Sum-rule bounds on the Van Vleck susceptibility of BS⁺

BS⁺ has a bond of 1.58 Å, with z pointing from B to S. Ĥ is the Coulomb Hamiltonian of 8 electrons (12 more are frozen) in 8 orbitals: 5σ² 6σ² 2π⁴ of Hartree–Fock (RHF) in aug-cc-pVDZ, and the 4 virtual combinations spanning their coupled response to a magnetic field along x. Its rounded integrals define a finite-basis problem, not the continuum one. Energies are in Eh, with totals counted from E(RHF) = −421.747 Eh. The Fock levels are 5σ −1.275 (68% on S), 6σ −0.836 (71% on S), 2π −0.697 (67% on S), v₁ −0.359 (88% on B), v₂ 0.229, v₃ 0.379 and v₄ 0.392. Percentages are uncertified weights of orbitals on atoms and, below, of vectors in excitations i → a of the RHF determinant (only the largest are listed).

ψ is the lowest of 480 ¹A₁ states (in C₂v). An excited state n, at ω above it, has strength s = |⟨n|L_x|ψ⟩|², with the electrons' angular momentum taken about the centre of nuclear charge. Bound ξ_xx = ½Σs/ω in atomic units, from the sums m_k = Σsωᵏ, which are expectation values in ψ, and a sharp floor under ω. Bounds are rounded outwards. Widths are taken from the printed bounds; other table entries, intermediate steps and diagnostics use unrounded values.

L_x takes ψ into 444 excited ¹B₂ states, as 36% 6σ → v₂, 34% 2π → v₄ and 13% 5σ → v₂. The lowest (94% 2π → v₁) has ω ≥ Δ = 0.017. Both ψ and Δ come from an untimed diagonalization, and are then verified. The sums are m₀ = 1.09142, m₁ = 0.901958, m₂ = 0.845561 and m₃ = 0.871024. Putting every ω at Δ gives Unsöld's ξ_xx ≤ ½m₀/Δ = 0.54571/0.017 ≈ 32.2. The mean is a₁ = m₁/m₀ = 0.82641, so by convexity ξ_xx ≥ 0.54571/0.82641 ≈ 0.660. With the variance b₁² = m₂/m₀ − a₁² ≈ 0.09178, the worst case is a 2×2 matrix with elements a₁, b₁ and a* that has one level at Δ. That needs a* = 0.017 + 0.09178/(0.82641 − 0.017) ≈ 0.1304, so ξ_xx ≤ 0.54571/(0.82641 − 0.09178/0.1304) < 4.454. From m₃ the true element is a₂ ≈ 0.8930, and 0.54571/(0.82641 − 0.09178/0.8930) ≈ 0.754 is a lower bound again. In general the sums through m_2k fix k Lanczos steps, and ξ_xx = ½m₀/(a₁ − b₁²/(a₂ − b₂²/…)). As the derivatives of 1/ω alternate in sign, this is too low when cut off after a_k (Gauss), and too high when closed by the a* that puts a pole at Δ (Radau):
k | a_k | b_k | a* | ξ_xx ≥ | ≤ | width/middle
1 | 0.8264 | 0.3030 | 0.1304 | 0.660 | 4.454 | 148%
2 | 0.8930 | 0.7723 | 0.7990 | 0.754 | 2.723 | 113%
3 | 1.145 | 0.7085 | 1.468 | 0.941 | 2.528 | 91%
4 | 1.722 | 0.7245 | 2.084 | 1.54 | 2.51 | 48%
5 | 2.459 | 0.8592 | 1.990 | 2.19 | 2.51 | 14%
6 | 2.914 | 1.272 | 1.768 | 2.37 | 2.51 | 5.7%
7 | 3.158 | 1.686 | 2.064 | 2.432 | 2.500 | 2.8%
8 | 3.808 | 1.706 | 1.686 | 2.455 | 2.499 | 1.8%
9 | 3.900 | 1.839 | 1.545 | 2.464 | 2.497 | 1.3%

The 9 steps take 2 ms. At k = 2, Gauss puts the rounded strengths 0.605 at 0.555 and 0.486 at 1.165, and Radau 0.072 at 0.017, 0.946 at 0.823 and 0.073 at 1.679. The uncertified spectrum's main lines are 0.0643 at 0.017 (94% 2π → v₁), 0.510 at 0.742 (83% 6σ → v₂) and 0.173 at 0.804 (80% 2π → v₄). Radau's pole at Δ gives 78% of its bound, and the real level 75% of ξ_xx. The upper side has 13% of the unrounded slack.

For comparison, coupled Hartree–Fock with all electrons and all of aug-cc-pVDZ gives ξ_xx = 3.33 (uncertified).